Completing the square for a three-term power-law potential in two dimensions

(a) A particle in two dimensions has H = −∇² + V with V = r⁴/2 + r/2 + 1/r² (ħ²/2m = 1). E₀ is its lowest energy. Bound E₀ from below by factorizing H, and from above by a trial state.
(b) As in (a), with V = r⁴ + r/2 + 1/r².
(c) As in (a), with V = 9r⁴ + r/2 + 1/r².

Bounds are rounded outwards (lower ones down, upper ones up). Gaps, and the percentages by which bounds miss, come from the rounded numbers as printed.

(a) The ground state has no node, so work among radial states. Here ∇²ψ = ψ″ + ψ′/r, with weight r.

For real W(r), integrating ‖ψ′ + Wψ‖² by parts gives H = A†A + U, with A = d/dr + W and U = V + div W − W², where div W = W′ + W/r (it is enough to treat ψ that vanish near r = 0). As A†A ≥ 0, E₀ ≥ inf U, and a number lies under U if the difference can be written with no negative term.

With W = ar², U = (1/2 − a²)r⁴ + (3a + 1/2)r + 1/r², and inf U is largest near a = 0.707. For W = 2r²/3,
  div W = 2r and W² = 4r⁴/9
  U = r⁴/18 + 5r/2 + 1/r²
  r²(U − 27/8) = r⁶/18 + 5r³/2 − 27r²/8 + 1 = (r − 1)²(r⁴/18 + r³/9 + r²/6 + 49r/18 + 5/18) + (13/8)(r − 2/3)² ≥ 0
so E₀ ≥ 27/8 = 3.375.

With W = br + a, U = r⁴/2 − b²r² + (1/2 − 2ab)r + 2b − a² + a/r + 1/r², and inf U is largest near a = −1.85 and b = 2.32. For W = 9r/4 − 7/4,
  div W = 9/2 − 7/(4r) and W² = 81r²/16 − 63r/8 + 49/16
  U = r⁴/2 − 81r²/16 + 67r/8 + 23/16 − 7/(4r) + 1/r²
  r²(U − 22/5) = r⁶/2 − 81r⁴/16 + 67r³/8 − 237r²/80 − 7r/4 + 1 = (r − 2/3)²[r(r − 3/2)²(r/2 + 13/6) + (47/48)(r − 574/423)² + 18253/913680] + (1/8)(r − 494/405)² + 2497/656100 ≥ 0
so E₀ ≥ 22/5 = 4.4.

Upper bound. The mean energy of any trial state is at least E₀. The state ψ = r e^(−a²r²/2) has ⟨rⁿ⁺²⟩/⟨rⁿ⟩ = (n + 4)/(2a²) and ⟨r⟩ = 3√π/(4a), and kinetic energy a². So ⟨H⟩ = a² + 3/a⁴ + 3√π/(8a) + a², which has a minimum near a = 1.22, and a = 5/4 gives E₀ ≤ 25/16 + 768/625 + 3√π/10 + 25/16 < 4.886.

So 4.400 ≤ E₀ ≤ 4.886, a gap of 17% of the zero-point energy (2.85). Numerically (uncertified) E₀ ≈ 4.8403. On the same scale the lower bounds 3.375 and 4.400 miss it by 51% and 15%, and the upper by 1.6%. In the numerical state, and for the last W, ⟨A†A⟩ makes up 41% of E₀ − 22/5 and ⟨U − 22/5⟩ the other 59%.

(b) With W = ar², U = (1 − a²)r⁴ + (3a + 1/2)r + 1/r², and inf U is largest near a = 1.00. For W = r²,
  div W = 3r and W² = r⁴
  U = 7r/2 + 1/r²
  r²(U − 17/4) = 7r³/2 − 17r²/4 + 1 = (7/2)r(r − 3/4)² + (r − 1)² + r/32 ≥ 0
so E₀ ≥ 17/4 = 4.25.

With W = br + a, U = r⁴ − b²r² + (1/2 − 2ab)r + 2b − a² + a/r + 1/r², and inf U is largest near a = −2.10 and b = 2.92. For W = 29r/10 − 21/10,
  div W = 29/5 − 21/(10r) and W² = 841r²/100 − 609r/50 + 441/100
  U = r⁴ − 841r²/100 + 317r/25 + 139/100 − 21/(10r) + 1/r²
  r²(U − 16/3) = r⁶ − 841r⁴/100 + 317r³/25 − 1183r²/300 − 21r/10 + 1 = (r − 3/5)²[r(r − 4/3)²(r + 58/15) + (361/300)(r − 245/171)² + 299/972] + 88r³/3375 + 18r²/625 ≥ 0
so E₀ ≥ 16/3 > 5.333.

Upper bound. The state ψ = r e^(−a²r²/2) has ⟨rⁿ⁺²⟩/⟨rⁿ⟩ = (n + 4)/(2a²) and ⟨r⟩ = 3√π/(4a), and kinetic energy a². So ⟨H⟩ = a² + 6/a⁴ + 3√π/(8a) + a², which has a minimum near a = 1.36, and a = 4/3 gives E₀ ≤ 16/9 + 243/128 + 9√π/32 + 16/9 < 5.953.

So 5.333 ≤ E₀ ≤ 5.953, a gap of 17% of the zero-point energy (3.56). Numerically (uncertified) E₀ ≈ 5.8936. On the same scale the lower bounds 4.250 and 5.333 miss it by 46% and 16%, and the upper by 1.7%. In the numerical state, and for the last W, ⟨A†A⟩ makes up 33% of E₀ − 16/3 and ⟨U − 16/3⟩ the other 67%.

(c) With W = ar², U = (9 − a²)r⁴ + (3a + 1/2)r + 1/r², and inf U is largest near a = 3.00. For W = 3r²,
  div W = 9r and W² = 9r⁴
  U = 19r/2 + 1/r²
  r²(U − 33/4) = 19r³/2 − 33r²/4 + 1 = (r − 7/12)²(19r/2 + 17/6) + 7r/96 + 31/864 ≥ 0
so E₀ ≥ 33/4 = 8.25.

With W = br + a, U = 9r⁴ − b²r² + (1/2 − 2ab)r + 2b − a² + a/r + 1/r², and inf U is largest near a = −3.08 and b = 6.05. For W = 31r/5 − 16/5,
  div W = 62/5 − 16/(5r) and W² = 961r²/25 − 992r/25 + 256/25
  U = 9r⁴ − 961r²/25 + 2009r/50 + 54/25 − 16/(5r) + 1/r²
  r²(U − 21/2) = 9r⁶ − 961r⁴/25 + 2009r³/50 − 417r²/50 − 16r/5 + 1 = (r − 1)²[(r − 2/5)²(9r² + 251r/10 + 3073/550) + (361/275)(r − 27/95)²] + r⁵/10 + r⁴/10 ≥ 0
so E₀ ≥ 21/2 = 10.5.

Upper bound. The state ψ = r e^(−a²r²/2) has ⟨rⁿ⁺²⟩/⟨rⁿ⟩ = (n + 4)/(2a²) and ⟨r⟩ = 3√π/(4a), and kinetic energy a². So ⟨H⟩ = a² + 54/a⁴ + 3√π/(8a) + a², which has a minimum near a = 1.95, and a = 2 gives E₀ ≤ 4 + 27/8 + 3√π/16 + 4 = 91/8 + 3√π/16 < 11.71.

So 10.50 ≤ E₀ ≤ 11.71, a gap of 17% of the zero-point energy (7.33). Numerically (uncertified) E₀ ≈ 11.568. On the same scale the lower bounds 8.25 and 10.50 miss it by 45% and 15%, and the upper by 1.9%. In the numerical state, and for the last W, ⟨A†A⟩ makes up 32% of E₀ − 21/2 and ⟨U − 21/2⟩ the other 68%.